The Neumann gap of a polyomino of 19 squares

· · · A · ·
· · B C · ·
D E F G H I
· J K L M ·
N O P Q · ·
· · R S · ·

With ∂ψ/∂n = 0 on the boundary of these 19 unit squares, the continuum −∇² has λ₁ = 0. Bound λ₂. How good are the upper bounds from its area and moments?

Bounds are rounded outwards (lower ones down, upper ones up). Widths and ratios come from the printed bounds.

Let m be the mean of ψ on a square. Over adjacent pairs, Σ(m − m′)² ≤ ∫|∇ψ|², and the variance within the squares is at most ∫|∇ψ|²/π². Adding the variances between and within them gives 1/λ₂ ≤ 1/a + 1/π², where a is the gap of the squares' graph Laplacian.

Dropping CG, JK, KL, LM, OP, PQ and RS leaves a tree. Join every pair of squares by its path. By Cauchy–Schwarz, 19/a is at most the largest total length of the paths through one link.

link | smaller side | sizes | each side's summed distances to it | total length
FG | GHILMQS | 7, 12 | 11, 24 | 7×12 + 12×11 + 7×24 = 384
EF | DEJNO | 5, 14 | 7, 30 | 5×14 + 14×7 + 5×30 = 318
EJ | JNO | 3, 16 | 3, 45 | 3×16 + 16×3 + 3×45 = 231
GL | LQS | 3, 16 | 3, 41 | 3×16 + 16×3 + 3×41 = 219
GH | HIM | 3, 16 | 2, 42 | 3×16 + 16×2 + 3×42 = 206
BF | ABC | 3, 16 | 3, 36 | 3×16 + 16×3 + 3×36 = 204
FK | KPR | 3, 16 | 3, 36 | 3×16 + 16×3 + 3×36 = 204
JO | NO | 2, 17 | 1, 61 | 2×17 + 17×1 + 2×61 = 173
LQ | QS | 2, 17 | 1, 57 | 2×17 + 17×1 + 2×57 = 165
BC | AC | 2, 17 | 1, 52 | 2×17 + 17×1 + 2×52 = 155
KP | PR | 2, 17 | 1, 52 | 2×17 + 17×1 + 2×52 = 155
NO | N | 1, 18 | 0, 78 | 18 + 78 = 96
QS | S | 1, 18 | 0, 74 | 18 + 74 = 92
AC | A | 1, 18 | 0, 69 | 18 + 69 = 87
PR | R | 1, 18 | 0, 69 | 18 + 69 = 87
HI | I | 1, 18 | 0, 59 | 18 + 59 = 77
HM | M | 1, 18 | 0, 59 | 18 + 59 = 77
DE | D | 1, 18 | 0, 50 | 18 + 50 = 68

So a ≥ 19/384 and λ₂ ≥ 0.0492. The full Laplacian has the diagonal (1, 2, 3, 1, 3, 4, 4, 3, 1, 3, 4, 4, 2, 1, 3, 4, 3, 2, 2). With 0.286 taken off it, the pivots are 0.714, 1.71, 0.730, 0.714, 1.31, 1.90, 0.643, 1.16, −0.149, 6.03, 7.60, 5.14, 1.30, 0.714, 0.746, 1.80, 2.23, 1.10, 0.016. Only I's is negative, so a > 0.286 and λ₂ ≥ 0.277. From above, try a bilinear ψ with these corner values:

  ·   ·   ·  24  23   ·   ·
  ·   ·  14  18  21   ·   ·
 −7  −5   5  12  15  18  20
 −7  −6  −4   3  10  15  20
−22 −17 −11  −6   1  10   ·
−22 −20 −16 −14 −13   ·   ·
  ·   · −17 −17 −16   ·   ·

Summed from A to S, ∫|∇ψ|² = (118 + 528 + 270 + 16 + 430 + 780 + 460 + 196 + 96 + 598 + 604 + 780 + 604 + 96 + 250 + 336 + 858 + 34 + 60)/6 = 3557/3, ∫ψ² = (16696 + 5664 + 9936 + 1414 + 424 + 966 + 3826 + 7666 + 12036 + 3544 + 1030 + 534 + 3214 + 14808 + 9340 + 5136 + 2724 + 9232 + 8130)/36 = 29080/9 and ∫ψ = −7/4. Without its mean, ψ gives λ₂ ≤ 0.367. On triangles of diameter h, Crouzeix–Raviart elements with Liu's correction, and conforming linear ones, give these lower and upper bounds:

h | edges | lower | upper | width/upper | time
1 | 127 | 0.305 | 0.367 | 17% | 10 ms
1/2 | 482 | 0.321 | 0.345 | 7.0% | 20 ms
1/4 | 1876 | 0.3277 | 0.3365 | 2.6% | 30 ms
1/8 | 7400 | 0.3302 | 0.3337 | 1.0% | 0.3 s (also bounding λ₃ to λ₆)

From the picture's lower left corner, the centroid is (107/38, 105/38), the variances of x and y are 7681/4332 and 8041/4332, and their covariance is 122/361. So x + y, less its mean, gives λ₂ ≤ 0.465, which is 1.4 times the table's 0.3337. The disc of equal area (Szegő–Weinberger) gives 1.8412²π/19 ≤ 0.561, or 1.7 times.